Weighted Anderson clusters for a spin-(1, ½, ½, 3/2) Heisenberg strip with four sites, one triangle, one pentagon and one pendant spin per cell

Each cell n ∈ ℤ has spins aₙ, bₙ, cₙ and dₙ of lengths 1, ½, ½ and 3/2 (ħ = 1), and

H = Σₙ [2 (aₙ·bₙ + aₙ·aₙ₊₁) + bₙ·cₙ + bₙ·dₙ + dₙ·bₙ₊₁ + dₙ·dₙ₊₁].

Bound the ground-state energy per cell, e, by sharing each coupling among its copies in a finite cluster, equally and then optimally.

Gaps come from the printed, rounded bounds.

If the translates of K add up to H, then e is at least K's lowest level. All bounds are verified and rounded outwards. On the consecutive sites d₁, a₂, b₂, c₂, d₂, a₃ (written d₁…a₃), equal shares give

K = 2 (a₂·b₂ + a₂·a₃) + b₂·c₂ + b₂·d₂ + d₁·b₂ + d₁·d₂.

The lowest sectors of K begin at −9.2321 for total spin 0 (10 multiplets), −8.651 for 1 (25), −7.599 for 2 (29) and −5.753 for 3 (23). So e ≥ −9.233.

On d₁…b₃, equal shares give

K = a₂·b₂ + a₃·b₃ + 2 a₂·a₃ + b₂·c₂ + b₂·d₂ + (1/2) (d₁·b₂ + d₂·b₃) + d₁·d₂.

The lowest sectors of K begin at −9.256 for total spin ½ (35 multiplets), −8.629 for 3/2 (54), −6.909 for 5/2 (52) and −4.606 for 7/2 (36). So e ≥ −9.256.

The lowest multiplet has ⟨a₂·b₂⟩ = −0.37 and ⟨a₃·b₃⟩ = −0.50; ⟨d₁·b₂⟩ = 0.31 and ⟨d₂·b₃⟩ = −0.57. To first order, moving part of a positive coupling to a copy with a higher mean raises the level. Optimizing and rounding gives

K = 1.25 a₂·b₂ + 0.75 a₃·b₃ + 2 a₂·a₃ + b₂·c₂ + b₂·d₂ + d₁·b₂ + d₁·d₂.

The lowest sectors of K begin at −9.031 for total spin ½, −8.518 for 3/2, −7.003 for 5/2 and −5.033 for 7/2. So e ≥ −9.031.

Matrix-product states of bond dimension χ give e ≤ −6.326 (χ = 2), −6.892 (χ = 4), −7.113 (χ = 8), −7.179 (χ = 16), −7.217 (χ = 32) and −7.227 (χ = 48). For 8 of the 11 clusters tried, picked by their results, the table has the lower bound with equal shares, that level's total spin, and the bound with optimized shares. A gap is the distance to −7.227 as a fraction of |e| ≈ 7.227.

cluster | spins | states | equal shares | total spin | gap | optimized | gap | time
d₁…a₃ | 6 | 576 | −9.233 | 0 | 28% | −9.233 | 28% | 0.02 s
d₁…b₃ | 7 | 1152 | −9.256 | ½ | 28% | −9.031 | 25% | 0.06 s
a₁…d₂ | 8 | 2304 | −9.241 | 0 | 28% | −9.031 | 25% | 0.1 s
b₁…a₃ | 8 | 2304 | −9.664 | 0 | 34% | −9.233 | 28% | 0.09 s
c₁…b₃ | 8 | 2304 | −9.256 | degenerate | 28% | −9.031 | 25% | 0.1 s
d₁…c₃ | 8 | 2304 | −9.241 | 0 | 28% | −9.031 | 25% | 0.1 s
c₁…c₃ | 9 | 4608 | −9.241 | ½ | 28% | −9.031 | 25% | 0.2 s
a₁…b₃ | 10 | 13824 | −8.743 | ½ | 21% | −8.371 | 16% | 0.7 s

So −8.371 ≤ e ≤ −7.227. The lower bound comes from the row a₁…b₃, whose shares are listed below. On d₁…b₃ optimizing gains 0.225. With the rest kept equal, reweighting aₙ·bₙ alone recovers 4% of the unrounded gain; dₙ·bₙ₊₁ alone, 91% (separate gains need not add up).

On a₁…b₃, the rounded shares below, listed from left to right, prove e ≥ −8.371. At the optimum, some state of the lowest level gives all copies of a term one mean. The means are uncertified.

term | copies' means at equal shares | new shares | common mean at the optimum | trial state
aₙ·bₙ | −0.70, −0.47, −0.86 | 0.58, 1.39, 0.03 | −0.729 | −0.697
aₙ·aₙ₊₁ | −1.43, −1.39 | 1.06, 0.94 | −1.358 | −1.232
bₙ·cₙ | −0.38, −0.62 | 0.49, 0.51 | −0.446 | −0.419
bₙ·dₙ | −0.40, 0.004 | 0, 1 | −0.0003 | 0.304
dₙ·bₙ₊₁ | −0.05, −0.43 | 1, 0 | 0.0003 | −0.486
dₙ·dₙ₊₁ | −3.64 | 1 | −3.750 | −2.769

With coupling J on bₙ·cₙ, bₙ·dₙ, dₙ·bₙ₊₁ and dₙ·dₙ₊₁, the cluster d₁…b₃ has these rounded best shares. The upper bounds use χ ≤ 16.

J | equal-share bound | shares of aₙ·bₙ | dₙ·bₙ₊₁ | e ≥ | e ≤
0.25 | −5.960 | 1.25, 0.75 | 0.25, 0 | −5.953 | −4.776
0.5 | −6.983 | 1.25, 0.75 | 0.5, 0 | −6.943 | −5.553
1.5 | −11.653 | 1.25, 0.75 | 1.5, 0 | −11.200 | −8.869
2 | −14.080 | 1.25, 0.75 | 2, 0 | −13.400 | −10.609